Critical couplings of the well 1/(r(1 + r²)²), from Birman–Schwinger traces

In the continuum in three dimensions, H = −∇² − g v(r) (ħ = 1, mass ½), with v(r) = 1/(r(1 + r²)²). Bound states with ℓ = 0 appear at couplings g₁ < g₂ < …. Bound the first two from the sums Tₙ = Σⱼ gⱼ⁻ⁿ, then repeat for ℓ = 1 and for ℓ = 2.

Bounds are rounded outwards (lower ones down, upper ones up). Percentages come from the printed numbers.

At zero energy the radial function is f, with f″ + 2f′/r = −g v f and f(0) = 1. It decays when the Jost function D(g) = f(∞) vanishes. Expanding f = Σ(−g)ⁿfₙ gives f₀ = 1 and fₙ₊₁(r) = ∫₀^r s v(s) [1 − s/r] fₙ(s) ds, and these nested integrals were enclosed with piecewise Taylor polynomials in 1 s. With D = Σ(−g)ⁿdₙ:

d₁ = ∫ r v dr = π/4 ≈ 0.7853982
d₂ ≈ 0.1834251, d₃ ≈ 0.02049510, d₄ ≈ 0.001343333, d₅ ≈ 0.00005791321, d₆ ≈ 1.767687×10⁻⁶

Decimals are shown rounded, and later steps use unrounded values. D is the determinant Π(1 − g/gⱼ) of a positive kernel, so T₁ = d₁, T₂ = d₁T₁ − 2d₂, and so on by Newton's identities:

T₂ ≈ 0.6168503 − 0.3668503 ≈ 0.2500000
T₃ ≈ 0.19634954 − 0.14406177 + 0.06148531 ≈ 0.1137731
T₄ ≈ 0.089357169 − 0.045856284 + 0.016096815 − 0.005373334 ≈ 0.05422437
T₅ ≈ 0.02607716, T₆ ≈ 0.01256568

Positivity means Tₙ^(−1/n) < g₁ < Tₙ₋₁/Tₙ. By Bonferroni's inequalities, the first zero of D cut off at order n is a lower bound for odd n and an upper one for even n. A validated node count gives 2.0740327 < g₁ < 2.0740328, and brackets give each printed bound's relative error, from the middle of that interval.

n | Tₙ^(−1/n) | Tₙ₋₁/Tₙ | zero at order n
1 | 1.27 (39%) | none | 1.27 (39%)
2 | 1.999 (3.6%) | 3.15 (52%) | none
3 | 2.063 (0.53%) | 2.20 (6.1%) | 1.996 (3.8%)
4 | 2.0722 (0.088%) | 2.099 (1.2%) | 2.0828 (0.42%)
5 | 2.07370 (0.016%) | 2.0794 (0.26%) | 2.07348 (0.027%)
6 | 2.073969 (0.0031%) | 2.0753 (0.061%) | 2.074059 (0.0013%)

Four traces also define a 2×2 Ritz problem, (T₁ − gT₂)(T₃ − gT₄) = (T₂ − gT₃)², or g² − 23.12024g + 43.90022 = 0. Its roots G₁ ≈ 2.0872 and G₂ ≈ 21.033 give g₁ ≤ 2.088, 1.8 times closer than T₃/T₄, and g₂ ≤ 21.1. Taking G₂⁻⁴ ≈ 5.11×10⁻⁶ out of T₄ raises that trace's bound from 2.072294 to g₁ ≥ 2.072342, which removes 2.8% of its error. Taking G₁⁻² ≈ 0.22955 out of T₂ gives g₂ ≥ 6.99, which is 20% below the node count's g₂ ≈ 8.7127.

For ℓ = 1, the kernel is [1 − (s/r)³]/3:
d₁ = ∫ r v dr/3 = π/12 ≈ 0.2617994
d₂ ≈ 0.02843246, d₃ ≈ 0.001756670, d₄ ≈ 0.00007093631
T₂ ≈ 0.06853892 − 0.05686493 ≈ 0.01167399
T₃ ≈ 0.0030562441 − 0.0074436015 + 0.0052700093 ≈ 0.0008826519
T₄ ≈ 0.000231077715 − 0.000331920367 + 0.000459895067 − 0.000283745248 ≈ 0.00007530717
Then g² − 94.05561g + 947.3781 = 0, so 10.73 ≤ g₁ ≤ 11.48 and, from T₃, 16.5 ≤ g₂ ≤ 82.6.

For ℓ = 2, the kernel is [1 − (s/r)⁵]/5:
d₁ = ∫ r v dr/5 = π/20 ≈ 0.1570796
d₂ ≈ 0.01103305, d₃ ≈ 0.0004666070, d₄ ≈ 0.00001348100
T₂ ≈ 0.024674011 − 0.022066099 ≈ 0.002607912
T₃ ≈ 0.000409649856 − 0.001733067365 + 0.001399820953 ≈ 0.00007640344
T₄ ≈ 0.000012001425 − 0.000028773222 + 0.000073294454 − 0.000053923982 ≈ 2.598675×10⁻⁶
Then g² − 222.3700g + 5534.329 = 0, so 24.90 ≤ g₁ ≤ 28.6 and, from T₃, 31.0 ≤ g₂ ≤ 194.

In these two cases node counts give g₁ ≈ 10.889 and 25.870, and g₂ ≈ 22.922 and 43.260, so g₂/g₁ goes from 4.20 to 2.11 and 1.67. Bargmann's 1/T₁ now falls short of g₁ by 65% and 75%, and T₂^(−1/2) by 15% and 24%. Since 21.1 < 24.90, the second ℓ = 0 level binds before the first ℓ = 2 level.

Where the rounded working above lands on a short decimal, the bound is taken one unit further out, to allow for the digits not shown.